The order of levels in a linear-plus-quadratic potential in three dimensions

(a) A particle in three dimensions has H = −∇² + V with V = r²/2 − r/2 (ħ²/2m = 1). Let E(n, ℓ) be the level with n radial nodes and angular momentum ℓ ≥ 0. Place E(1, 0) among the nodeless levels E(0, ℓ).
(b) As in (a), with V = r² − r/2.
(c) As in (a), with V = 9r² − r/2.

Bounds are rounded outwards (lower ones down, upper ones up). Percentages come from the rounded numbers as printed.

(a) Sector ℓ = 0. Here ∇²ψ = ψ″ + 2ψ′/r, with weight r². The harmonic potential V₀ = 25r²/64 has levels eₙ = (5/8)(4n + 3). Since
  V − V₀ + 4/7 = 7r²/64 − r/2 + 4/7 = (7/64)(r − 16/7)² ≥ 0
min–max gives E(1, 0) ≥ 35/8 − 4/7 = 213/56.

Take φ = r² e^(−2r) and the orthogonal χ = (r − 7/4)φ. Matrix elements are taken as (g, Hh) = ∫(g′h′ + Vgh). Averaging over the normalized φ², ⟨rⁿ⁺¹⟩/⟨rⁿ⟩ = (n + 7)/4, so ⟨1/r²⟩ = 8/15, ⟨1/r⟩ = 2/3, ⟨r⟩ = 7/4, ⟨r²⟩ = 7/2, ⟨r³⟩ = 63/8 and ⟨r⁴⟩ = 315/16. Then
  (φ, Hφ) = ⟨r²/2 − r/2 + 4 − 8/r + 4/r²⟩ = 7/4 − 7/8 + 4 − 16/3 + 32/15 = 67/40
  (φ, Hχ) = ⟨r³/2 − 11r²/8 + 39r/8 − 17 + 20/r − 7/r²⟩ = 63/16 − 77/16 + 273/32 − 17 + 40/3 − 56/15 = 41/160
  (χ, Hχ) = ⟨r⁴/2 − 9r³/4 + 233r²/32 − 881r/32 + 225/4 − 91/(2r) + 49/(4r²)⟩ = 315/32 − 567/32 + 1631/64 − 6167/128 + 225/4 − 91/3 + 98/15 = 1203/640
  ‖χ‖² = ⟨r² − 7r/2 + 49/16⟩ = 7/2 − 49/8 + 49/16 = 7/16
The Ritz values solve (E − 67/40)(E − 1203/280) = 1681/11200, so E(0, 0) ≤ 209/70 − √((367/280)² + 1681/11200) < 1.62 and E(1, 0) ≤ 209/70 + √((367/280)² + 1681/11200) < 4.36.

Sector ℓ = 1, where ψ = rf(r) times a harmonic and the weight is r⁴. The state f = e^(−a²r²/2) has ⟨rⁿ⁺²⟩/⟨rⁿ⟩ = (n + 5)/(2a²) and ⟨r⟩ = 8/(3√π·a), and kinetic energy 5a²/2. So ⟨H⟩ = 5a²/2 + 5/(4a²) − 4/(3√π·a), which has a minimum near a = 0.786, and a = 3/4 gives E(0, 1) ≤ 45/32 + 20/9 − 16/(9√π) < 2.63.

Sector ℓ = 3, where ψ = r³f(r) times a harmonic and the weight is r⁸. Here H ≥ inf U with U = V + div W − W² and div W = W′ + 8W/r. For W = 5r/8,
  div W = 45/8 and W² = 25r²/64
  U = 7r²/64 − r/2 + 45/8
  U − 283/56 = 7r²/64 − r/2 + 4/7 = (7/64)(r − 16/7)² ≥ 0
so E(0, 3) ≥ 283/56 > 5.05.

So E(0, 1) < E(1, 0) < E(0, 3), with 3.80 ≤ E(1, 0) ≤ 4.36, a width of 22% of its numerical height above E(0, 0). These bounds don't place E(0, 2). Numerically (uncertified), E(1, 0) ≈ 3.918, E(0, 0) ≈ 1.420, E(0, 1) ≈ 2.610, E(0, 2) ≈ 3.845 and E(0, 3) ≈ 5.106.

(b) Sector ℓ = 0. Here ∇²ψ = ψ″ + 2ψ′/r, with weight r². The harmonic potential V₀ = 225r²/256 has levels eₙ = (15/16)(4n + 3). Since
  V − V₀ + 16/31 = 31r²/256 − r/2 + 16/31 = (31/256)(r − 64/31)² ≥ 0
min–max gives E(1, 0) ≥ 105/16 − 16/31 = 2999/496.

Take φ = r e^(−2r) and the orthogonal χ = (r − 5/4)φ. Averaging over the normalized φ², ⟨rⁿ⁺¹⟩/⟨rⁿ⟩ = (n + 5)/4, so ⟨1/r²⟩ = 4/3, ⟨1/r⟩ = 1, ⟨r⟩ = 5/4, ⟨r²⟩ = 15/8, ⟨r³⟩ = 105/32 and ⟨r⁴⟩ = 105/16. Then
  (φ, Hφ) = ⟨r² − r/2 + 4 − 4/r + 1/r²⟩ = 15/8 − 5/8 + 4 − 4 + 4/3 = 31/12
  (φ, Hχ) = ⟨r³ − 7r²/4 + 37r/8 − 11 + 7/r − 5/(4r²)⟩ = 105/32 − 105/32 + 185/32 − 11 + 7 − 5/3 = 11/96
  (χ, Hχ) = ⟨r⁴ − 3r³ + 109r²/16 − 601r/32 + 101/4 − 45/(4r) + 25/(16r²)⟩ = 105/16 − 315/32 + 1635/128 − 3005/128 + 101/4 − 45/4 + 25/12 = 403/192
  ‖χ‖² = ⟨r² − 5r/2 + 25/16⟩ = 15/8 − 25/8 + 25/16 = 5/16
The Ritz values solve (E − 31/12)(E − 403/60) = 121/2880, so E(0, 0) ≤ 93/20 − √((31/15)² + 121/2880) = 93/20 − √6901/40 < 2.58 and E(1, 0) ≤ 93/20 + √((31/15)² + 121/2880) = 93/20 + √6901/40 < 6.73.

Sector ℓ = 1, where ψ = rf(r) times a harmonic and the weight is r⁴. The state f = e^(−a²r²/2) has ⟨rⁿ⁺²⟩/⟨rⁿ⟩ = (n + 5)/(2a²) and ⟨r⟩ = 8/(3√π·a), and kinetic energy 5a²/2. So ⟨H⟩ = 5a²/2 + 5/(2a²) − 4/(3√π·a), which has a minimum near a = 0.962, and a = 1 gives E(0, 1) ≤ 5/2 + 5/2 − 4/(3√π) = 5 − 4/(3√π) < 4.25.

Sector ℓ = 3, where ψ = r³f(r) times a harmonic and the weight is r⁸. Here H ≥ inf U with U = V + div W − W² and div W = W′ + 8W/r. For W = 15r/16,
  div W = 135/16 and W² = 225r²/256
  U = 31r²/256 − r/2 + 135/16
  U − 3929/496 = 31r²/256 − r/2 + 16/31 = (31/256)(r − 64/31)² ≥ 0
so E(0, 3) ≥ 3929/496 > 7.92.

So E(0, 1) < E(1, 0) < E(0, 3), with 6.04 ≤ E(1, 0) ≤ 6.73, a width of 19% of its numerical height above E(0, 0). These bounds don't place E(0, 2). Numerically (uncertified), E(1, 0) ≈ 6.141, E(0, 0) ≈ 2.421, E(0, 1) ≈ 4.233, E(0, 2) ≈ 6.082 and E(0, 3) ≈ 7.953.

(c) Sector ℓ = 0. Here ∇²ψ = ψ″ + 2ψ′/r, with weight r². The harmonic potential V₀ = 5476r²/625 has levels eₙ = (74/25)(4n + 3). Since
  V − V₀ + 21/80 = 149r²/625 − r/2 + 21/80 = (5/21)(r − 21/20)² + 4r²/13125 ≥ 0
min–max gives E(1, 0) ≥ 518/25 − 21/80 = 8183/400.

Take φ = r^(3/2) e^(−4r) and the orthogonal χ = (r − 3/4)φ. Averaging over the normalized φ², ⟨rⁿ⁺¹⟩/⟨rⁿ⟩ = (n + 6)/8, so ⟨1/r²⟩ = 16/5, ⟨1/r⟩ = 8/5, ⟨r⟩ = 3/4, ⟨r²⟩ = 21/32, ⟨r³⟩ = 21/32 and ⟨r⁴⟩ = 189/256. Then
  (φ, Hφ) = ⟨9r² − r/2 + 16 − 12/r + 9/(4r²)⟩ = 189/32 − 3/8 + 16 − 96/5 + 36/5 = 305/32
  (φ, Hχ) = ⟨9r³ − 29r²/4 + 131r/8 − 28 + 51/(4r) − 27/(16r²)⟩ = 189/32 − 609/128 + 393/32 − 28 + 102/5 − 27/5 = 55/128
  (χ, Hχ) = ⟨9r⁴ − 14r³ + 349r²/16 − 1417r/32 + 157/4 − 99/(8r) + 81/(64r²)⟩ = 1701/256 − 147/16 + 7329/512 − 4251/128 + 157/4 − 99/5 + 81/20 = 1055/512
  ‖χ‖² = ⟨r² − 3r/2 + 9/16⟩ = 21/32 − 9/8 + 9/16 = 3/32
The Ritz values solve (E − 305/32)(E − 1055/48) = 3025/1536, so E(0, 0) ≤ 75/8 < 9.38 and E(1, 0) ≤ 2125/96 < 22.14.

Sector ℓ = 1, where ψ = rf(r) times a harmonic and the weight is r⁴. The state f = e^(−a²r²/2) has ⟨rⁿ⁺²⟩/⟨rⁿ⟩ = (n + 5)/(2a²) and ⟨r⟩ = 8/(3√π·a), and kinetic energy 5a²/2. So ⟨H⟩ = 5a²/2 + 45/(2a²) − 4/(3√π·a), which has a minimum near a = 1.72, and a = 5/3 gives E(0, 1) ≤ 125/18 + 81/10 − 4/(5√π) = 677/45 − 4/(5√π) < 14.60.

Sector ℓ = 3, where ψ = r³f(r) times a harmonic and the weight is r⁸. Here H ≥ inf U with U = V + div W − W² and div W = W′ + 8W/r. For W = 74r/25,
  div W = 666/25 and W² = 5476r²/625
  U = 149r²/625 − r/2 + 666/25
  U − 211/8 = 149r²/625 − r/2 + 53/200 = (25/106)(r − 53/50)² + 169r²/66250 ≥ 0
so E(0, 3) ≥ 211/8 > 26.37.

So E(0, 1) < E(1, 0) < E(0, 3), with 20.45 ≤ E(1, 0) ≤ 22.14, a width of 14% of its numerical height above E(0, 0). These bounds don't place E(0, 2). Numerically (uncertified), E(1, 0) ≈ 20.510, E(0, 0) ≈ 8.673, E(0, 1) ≈ 14.564, E(0, 2) ≈ 20.477 and E(0, 3) ≈ 26.403.